Certified bond orders and charges of acepentalene in the extended Hubbard model

The molecule is C₁₀H₆, with the SMILES C1=CC2=C3C1=CC=C3C=C2. Its 10 carbons, numbered in that order, have one π orbital each, and the 12 bonds are 1–2–…–10, 1–5, 3–10 and 4–8. The Hamiltonian is H = −t Σ hᵢⱼ + U Σ nᵢ↑nᵢ↓ + V Σ (nᵢ − 1)(nⱼ − 1), where hᵢⱼ = Σσ (c†ᵢσ cⱼσ + h.c.) hops along a bond. Here t = 1, U = 3 and V = 1 on the bonds, so energies are in units of t.

Consider the lowest state of this finite lattice model with 10 π electrons and total spin S = Sᶻ = 0, or the equal mixture if there are several. We bound its expectation values of 10 local operators X, such as h₁₂, n₄, n₁↑n₁↓ and S₁·S₂. A bond's order is ⟨hᵢⱼ⟩/2.

Bounds are rounded outwards (lower ones down, upper ones up, after a tiny safety margin that can shift even round values). Ratios and percentages come from the printed numbers.

The Hückel levels are −2.514, −1.532 (twice), −0.572, −0.347 (twice), 1, 1.879 (twice) and 2.086, so 10 free electrons leave an open shell, with two in the two orbitals at −0.347. A Lanczos vector of spin 0 over 63,504 determinants shows that the lowest singlet has ⟨H⟩ ≤ −8.5975, against −7.8629 for the best determinant found, a correlation energy of 0.7346. So that singlet's ⟨X⟩ lies between the least and greatest values over all moments that obey its ceiling on ⟨H⟩, make ⟨A†B⟩ a positive semidefinite matrix, and have ⟨A†Z⟩ = 0 for Z = Σnᵢ − 10 and the total Sᶻ and S⁺. They are also invariant under spin rotations and the six permutations of the atoms that preserve H. A and B run over 1, cᵢσ, nᵢ, nᵢ↑nᵢ↓, cᵢ↑cᵢ↓ and the spins Sᵢ and the families below, together with adjoints, spin-rotated images and i ↔ j.

level | added | moments | ⟨H⟩ ≥ | room under the ceiling | room/correlation energy | seconds for all X
1 | nᵢ↓cᵢ↑ on the 10 atoms | 98 | −11.0837 | 2.4862 | 338% | 1.6
2 | c†c and cc on all 45 pairs (the D, Q and G conditions); Sᶻᵢcⱼ↑ + S⁻ᵢcⱼ↓ on the 12 bonds | 659 | −9.0239 | 0.4264 | 58% | 33
3 | nᵢcⱼ↑ on the 12 bonds; c†ⱼ↓cᵢ↑cᵢ↓ on the 12 bonds; Sᶻᵢcₖ↑ + S⁻ᵢcₖ↓ on the 18 pairs i, k two bonds apart | 1426 | −8.8967 | 0.2992 | 41% | 110
4 | stationarity conditions, ⟨[H, A†B]⟩ = 0, true of any eigenstate, for A and B of the form cᵢ↑ or nᵢ↓cᵢ↑ | 1437 | −8.8964 | 0.2989 | 41% | 120

Each end of each interval on ⟨X⟩ has its own verified certificate.

X | level 1 | level 2 | level 3 | level 4 | symmetry-averaged trial state
h₁₂ | [−0.03, 1.96] | [0.72, 1.64] | [0.815, 1.583] | [0.910, 1.508] | 1.272
h₁₅ | [0.24, 1.41] | [0.60, 1.19] | [0.658, 1.151] | [0.734, 1.111] | 0.909
h₃₄ | [−0.23, 1.16] | [0.45, 1.12] | [0.518, 1.105] | [0.593, 1.058] | 0.896
h₁₂ − h₃₄ | [−1.05, 1.67] | [−0.22, 0.87] | [−0.131, 0.790] | [−0.033, 0.692] | 0.376
n₃ | [0.37, 1.64] | [0.71, 1.26] | [0.759, 1.206] | [0.861, 1.124] | 0.973
n₄ | [0.01, 1.98] | [0.57, 1.55] | [0.656, 1.478] | [0.753, 1.293] | 1.067
n₁↑n₁↓ | [0.00, 0.43] | [0.064, 0.229] | [0.080, 0.223] | [0.111, 0.206] | 0.159
n₄↑n₄↓ | [−0.01, 0.98] | [0.00, 0.58] | [0.010, 0.528] | [0.040, 0.408] | 0.215
S₁·S₂ | [−0.71, 0.71] | [−0.50, −0.07] | [−0.468, −0.123] | [−0.425, −0.133] | −0.318
S₃·S₄ | [−0.72, 0.72] | [−0.30, 0.03] | [−0.276, −0.014] | [−0.257, −0.018] | −0.146

No level proves that bond 1–2 has a higher order than 3–4, that atom 4 has a negative π charge or that atom 3 has a positive π charge, as in the trial state. Subtracting level 4's intervals of h₁₂ and h₃₄ would give [−0.148, 0.915], 1.47 times as wide as bounding the difference itself. Stationarity narrows the intervals by 9% for S₃·S₄ up to 41% for n₃.

A worse trial state raises the ceiling. At level 3 the interval for h₃₄ then grows like this:

ceiling raised by | room | interval | width/√room
0 | 0.2992 | [0.518, 1.105] | 1.1
0.3 | 0.5992 | [0.337, 1.139] | 1.0
0.9 | 1.1992 | [0.085, 1.155] | 0.98
4 | 4.2992 | [−0.700, 1.155] | 0.89

From the first row to the third, the width goes as the room to the power 0.43.